Two electrons in Li₂H₄⁸⁺, with neighbouring nuclei 0.4 bohr apart

Nuclei of charges 3, 3, 1, 1, 1 and 1 are fixed at the corners ±x, ±y and ±z of a regular octahedron of edge 0.4 bohr. In atomic units and in the continuum, an electron has h = −∇²/2 − Σ Zₖ/rₖ. Bound the lowest level E of H = h₁ + h₂ + 1/r₁₂.

Final and intermediate bounds are rounded outwards (lower ones down, upper ones up). Gaps come from the printed bounds.

1. The united atom. Sharing the kinetic energy and the repulsion as 3/10, 3/10, 1/10, 1/10, 1/10, 1/10 makes H an average of ions of charge 10. Their bare ground state has ⟨r₁₂⟩ = 7/32, so Bazley's projection gives E ≥ −100 + min(32/7, 75/2) = −668/7 ≥ −95.43.

2. The two lowest levels e₁ and e₂ of h. With K = (κ² − ∇²)/2, each 1/rₖ is K/κ on e^(−κrₖ) and at most K/(2κ) on its K-orthogonal complement (Coulomb Sturmians). In K's inner product their normalized overlap is S = (1 + κd)e^(−κd) at distance d. So h's nth level is at least −κ²/2 if Σ Zₖ + λₙ ≤ 2κ, where λₙ is the nth largest eigenvalue of SₖₗZₗ.
At κ = 6.95, S is at most 0.2346 (d = 0.4) and 0.0968 (d = 0.4√2), and λ₁ is at most the largest row sum with the weights 1, 1, 0.61, 0.61, 0.61, 0.61:
nuclei 1 and 2: 3 + 2.44·0.2346 + 3·0.0968 ≤ 3.863
nuclei 3, 4, 5 and 6: 1 + (7.22·0.2346 + 0.61·0.0968)/0.61 ≤ 3.874
As 10 + 3.874 ≤ 2·6.95, e₁ ≥ −6.95²/2 ≥ −24.16.
At κ = 6.31, S, rounded up by less than 0.001, is 0.283 and 0.129, and by interlacing λ₂ is at most the largest absolute row sum after subtracting 0.282 from every S:
nuclei 1 and 2: 3·0.718 + 4·0.001 + 3·0.154 = 2.62
nuclei 3, 4, 5 and 6: 0.718 + 8·0.001 + 0.154 = 0.88
As 10 + 2.62 ≤ 2·6.31, e₂ ≥ −19.91. Without repulsion, E ≥ −2·24.16 = −48.32.

3. Projecting on the unknown orbital. With Δ = e₂ − e₁, the dipole sum rule limits each coordinate's variance in h's ground state to 1/(2Δ), so ⟨r₁₂⟩ ≤ √(3/Δ) for two electrons in it. Bazley's bound 2e₁ + min(√(Δ/3), Δ) rises with both levels, so their lower bounds may stand in.
E ≥ −2·24.16 + min(√(4.25/3), 4.25) ≥ −47.13.

4. A trial state. Put both electrons in (1 + s)e^(−s) at the centre of charge, with s = 5.6r. Its kinetic energy is (3/14)·5.6², its self-repulsion is (5373/12544)·5.6, and its potential is 5.6·v(s), with v = 1/s − (1/s + 19/14 + 5s/7 + s²/7)e^(−2s).
Charge 10 at distance 0.4√(1/2): s ≤ 1.5840 and v ≥ 0.48491.
So E ≤ (3/7)·5.6² − 11.2·(10·0.48491) + (5373/12544)·5.6 ≤ −38.47.

Result: −47.13 ≤ E ≤ −38.47. Relative to the trial state's total binding, 38.47, the gaps are 148% (united atom), 25.6% (no repulsion) and 22.5% (sum rule). A Gaussian basis gives e₁ ≈ −21.18 and e₂ ≈ −13.03 (uncertified), with which step 3 would give −40.71.